Frustrating spins 1/2 on a ring of 12 with second-neighbour bonds

All 12 sites have spin s = 1/2. H = Σ J Sᵢ·Sⱼ over 24 bonds:
J = 2 on 1–2, 1–12, 3–4, 4–5, 6–7, 7–8, 9–10, 10–11
J = 1 on 1–3, 1–11, 2–4, 4–6, 5–7, 7–9, 8–10, 10–12
J = x on 2–3, 2–12, 3–5, 5–6, 6–8, 8–9, 9–11, 11–12
As x rises from 0, bound the first point x* at which the ground state's total spin changes.

Bounds are rounded outwards (lower ones down, upper ones up), and the intercepts and slopes of the states' lines are rounded up. Percentages come from the printed bounds.

Write H = A + xB. For x ≤ 0, Lieb–Mattis applies to the sublattices {1,4,7,10} and {2,3,5,6,8,9,11,12}, of spins 4×1/2 = 2 and 8×1/2 = 4, so S = 2. Let E be the lowest energy with S = 2, and F that of the other 6 sectors. Certified diagonalization (<0.1 s) gives, at x = 0:
S | multiplets | energy ≥ | slope ⟨B⟩ ≤
0 | 132 | −8.298 | 1.361
1 | 297 | −8.519 | 1.462
2 | 275 | −9.185 | 1.854
3 | 154 | −6.236 | 1.911
4 | 54 | −2.681 | 1.962
5 | 11 | 1.499 | 2.001
The one sector left out has energy ≥ 5.999.

Split B into solvable pieces and their symmetry images, with S(…) summing spins:
  0.5 S₂·S(3,12) ≥ −0.5×(1/2)×(1 + 1) = −0.5 [8 images]
Pairs in several pieces get their full J: 2×0.5 = 1 on 2–3, 2–12 (and pairs equivalent by symmetry). So B ≥ −8×0.5 = −4. By Weyl, F ≥ −8.519 − 4x while E's state at x = 0 gives E ≤ −9.184 + 1.854x, so x* ≥ 0.665/5.854 ≥ 0.113.

E and F are concave, so they lie above their chords and below their states' lines ⟨A⟩ + x⟨B⟩. The spin holds while one of E's lines is under F's chords, and has changed once one of F's lines is under E's chords. A coarse scan first finds the spin changed at x = 1, so start there.
x = 1: E ≥ −7.355 with line −9.152 + 1.799x, and F ≥ −7.686 (S = 0) with line −6.563 − 1.121x.
  −9.152 + 1.799x minus F's chord is −0.633 at 0 and 0.333 at 1, so x* ≥ 1×0.633/0.966 ≥ 0.65.
  −6.563 − 1.121x minus E's chord is 2.622 at 0 and −0.329 at 1, so x* ≤ 1×2.622/2.951 ≤ 0.89.
x = 0.8: E ≥ −7.716 with line −9.167 + 1.815x, and F ≥ −7.549 (S = 1) with line −8.033 + 0.608x.
  [0, 0.8] is safe: at worst, at 0.8, −7.715 < −7.549.
  −9.167 + 1.815x minus F's chord is −0.166 at 0.8 and 0.334 at 1, so x* ≥ 0.8 + 0.2×0.166/0.5 ≥ 0.866.
  −6.563 − 1.121x minus E's chord is 0.2562 at 0.8 and −0.329 at 1, so x* ≤ 0.8 + 0.2×0.2562/0.5852 ≤ 0.888.
x = 0.9: E ≥ −7.5349 with line −9.161 + 1.8069x, and F ≥ −7.5862 (S = 0) with line −6.8317 − 0.8382x.
  −9.161 + 1.8069x minus F's chord is −0.16648 at 0.8 and 0.05141 at 0.9, so x* ≥ 0.8 + 0.1×0.16648/0.21789 ≥ 0.8764.
  −6.8317 − 0.8382x minus E's chord is 0.21374 at 0.8 and −0.05118 at 0.9, so x* ≤ 0.8 + 0.1×0.21374/0.26492 ≤ 0.8807.
x = 0.879: E ≥ −7.5729 with line −9.1625 + 1.8086x, and F ≥ −7.5694 (S = 0) with line −6.9011 − 0.7601x.
  [0.8, 0.879] is safe: at worst, at 0.879, −7.572 < −7.570.
  −9.1625 + 1.8086x minus F's chord is −0.0033406 at 0.879 and 0.05144 at 0.9, so x* ≥ 0.879 + 0.021×0.0033406/0.0547806 ≥ 0.8802.
  −6.9011 − 0.7601x minus E's chord is 0.0036721 at 0.879 and −0.05029 at 0.9, so x* ≤ 0.879 + 0.021×0.0036721/0.0539621 ≤ 0.8805.

So 0.8802 ≤ x* ≤ 0.8805. The width is 0.034% of the lower end, and Weyl's bound reached 13% of that end. To first order in x, S = 1 would cross at (−8.519 + 9.185)/(1.854 − 1.462) ≈ 1.70. Classical spins start to cant near 0.750. Further diagonalization finds a ground state with S = 0 at x = 0.883, 1, 1.5 and 2; S = 1 at x = 3; S = 0 at x = 5 and 10.